Critical couplings of the finite-range well (1 − r²)²/√r in two dimensions, from Birman–Schwinger traces

In the continuum in two dimensions, H = −∇² − g v(r) (ħ = 1, mass ½), with v(r) = (1 − r²)²/√r for r < 1 and v = 0 beyond. Bound states with |m| = 1 appear at couplings g₁ < g₂ < …. Bound the first two from the sums Tₙ = Σⱼ gⱼ⁻ⁿ, then repeat for |m| = 2 and for |m| = 3.

Bounds are rounded outwards (lower ones down, upper ones up). Percentages come from the printed numbers.

At zero energy the radial function is r f, with f″ + 3f′/r = −g v f and f(0) = 1. It joins 1/r at r = 1 when the Jost function D(g) = f(1) + f′(1)/2 vanishes. In f = Σ(−g)ⁿfₙ, with f₀ = 1, the step from v fₙ to fₙ₊₁ turns r^p into r^(p+2)/((p + 2)(p + 4)). With D = Σ(−g)ⁿdₙ, so that dₙ₊₁ = ∫₀¹ r v fₙ dr/2:

v f₀ = 1/√r − 2r^(3/2) + r^(7/2)
f₁ = 4r^(3/2)/21 − 8r^(7/2)/77 + 4r^(11/2)/165
d₁ = 1/3 − 2/7 + 1/11 = 32/231 ≈ 0.1385281
v f₁ = 4r/21 − 16r³/33 + 488r⁵/1155 − 16r⁷/105 + 4r⁹/165
f₂ = 4r³/315 − 16r⁵/1155 + 488r⁷/72765 − 16r⁹/10395 + 4r¹¹/23595
d₂ = 2/63 − 8/165 + 244/8085 − 8/945 + 2/1815 = 4864/800415 ≈ 0.006076848
d₃ ≈ 0.0001298196, d₄ ≈ 1.637289×10⁻⁶, d₅ ≈ 1.361589×10⁻⁸, d₆ ≈ 8.023749×10⁻¹¹

Decimals are shown rounded, and later steps use unrounded values. D is the determinant Π(1 − g/gⱼ) of a positive kernel, so T₁ = d₁, T₂ = d₁T₁ − 2d₂, and so on by Newton's identities:

T₂ = 1024/53361 − 9728/800415 = 512/72765 ≈ 0.007036350
T₃ = 16384/16808715 − 155648/184895865 + 256393216/658331999325 ≈ 0.0005223769
T₄ ≈ 0.00007236390 − 0.00004275883 + 0.00001798367 − 6.549155×10⁻⁶ ≈ 0.00004103959
T₅ ≈ 3.265458×10⁻⁶, T₆ ≈ 2.606655×10⁻⁷

Positivity means Tₙ^(−1/n) < g₁ < Tₙ₋₁/Tₙ. By Bonferroni's inequalities, the first zero of D cut off at order n is a lower bound for odd n and an upper one for even n. A validated node count gives 12.512703 < g₁ < 12.512704, and brackets give each printed bound's relative error, from the middle of that interval.

n | Tₙ^(−1/n) | Tₙ₋₁/Tₙ | zero at order n
1 | 7.2 (42%) | none | 7.2 (42%)
2 | 11.92 (4.7%) | 19.7 (57%) | none
3 | 12.416 (0.77%) | 13.47 (7.7%) | 11.76 (6.0%)
4 | 12.493 (0.16%) | 12.73 (1.7%) | 12.63 (0.94%)
5 | 12.5086 (0.033%) | 12.568 (0.44%) | 12.5046 (0.065%)
6 | 12.51178 (0.0074%) | 12.528 (0.12%) | 12.51316 (0.0036%)

Four traces also define a 2×2 Ritz problem, (T₁ − gT₂)(T₃ − gT₄) = (T₂ − gT₃)², or g² − 126.4538g + 1438.128 = 0. Its roots G₁ ≈ 12.6353 and G₂ ≈ 113.82 give g₁ ≤ 12.64, 1.7 times closer than T₃/T₄, and g₂ ≤ 113.9. Taking G₂⁻⁴ ≈ 5.96×10⁻⁹ out of T₄ raises that trace's bound from 12.49393 to g₁ ≥ 12.49438, which removes 2.4% of its error. Taking G₁⁻² ≈ 0.0062637 out of T₂ gives g₂ ≥ 35.9, which is 21% below the node count's g₂ ≈ 45.466.

For |m| = 2, the divisor is (p + 2)(p + 6) and D = f(1) + f′(1)/4:
v f₀ = 1/√r − 2r^(3/2) + r^(7/2)
f₁ = 4r^(3/2)/33 − 8r^(7/2)/105 + 4r^(11/2)/209
d₁ = 1/6 − 1/7 + 1/22 = 16/231 ≈ 0.06926407
v f₁ = 4r/33 − 368r³/1155 + 584r⁵/1995 − 2512r⁷/21945 + 4r⁹/209
f₂ = 4r³/693 − 368r⁵/51975 + 584r⁷/153615 − 2512r⁹/2567565 + 4r¹¹/34485
d₂ = 1/99 − 92/5775 + 146/13965 − 628/197505 + 1/2299 = 142976/76039425 ≈ 0.001880288
d₃ ≈ 0.00002788656, d₄ ≈ 2.622886×10⁻⁷
T₂ = 256/53361 − 285952/76039425 = 1024/987525 ≈ 0.001036936
T₃ = 16384/228118275 − 2287616/17565107175 + 1744068608/20847179978625 ≈ 0.00002524570
T₄ ≈ 1.74861987×10⁻⁶ − 1.94973764×10⁻⁶ + 1.93153685×10⁻⁶ − 1.04915455×10⁻⁶ ≈ 6.812645×10⁻⁷
Then g² − 304.1156g + 9747.574 = 0, so 34.80 ≤ g₁ ≤ 36.5 and, from T₃, 60.4 ≤ g₂ ≤ 268.

For |m| = 3, the divisor is (p + 2)(p + 8) and D = f(1) + f′(1)/6:
v f₀ = 1/√r − 2r^(3/2) + r^(7/2)
f₁ = 4r^(3/2)/45 − 8r^(7/2)/133 + 4r^(11/2)/253
d₁ = 1/9 − 2/21 + 1/33 = 32/693 ≈ 0.04617605
d₂ ≈ 0.0009045620, d₃ ≈ 0.00001022926, d₄ ≈ 7.636437×10⁻⁸
T₂ = 1024/480249 − 9491968/5246720325 = 22016/68139225 ≈ 0.0003231032
T₃ ≈ 0.000014919627 − 0.000041769098 + 0.000030687777 ≈ 3.838306×10⁻⁶
T₄ ≈ 1.77237780×10⁻⁷ − 2.92266865×10⁻⁷ + 4.72346731×10⁻⁷ − 3.05457498×10⁻⁷ ≈ 5.186015×10⁻⁸
Then g² − 570.5351g + 35996.52 = 0, so 66.2 ≤ g₁ ≤ 72.3 and, from T₃, 94 ≤ g₂ ≤ 499.

In these two cases node counts give g₁ ≈ 35.111 and 67.637, and g₂ ≈ 83.050 and 130.36, so g₂/g₁ goes from 3.63 to 2.37 and 1.93. Bargmann's 1/T₁ now falls short of g₁ by 59% and 68%, and T₂^(−1/2) by 12% and 18%. These intervals don't order the second |m| = 1 level and the first |m| = 3 level, which the node count puts at g ≈ 45.466 and 67.637.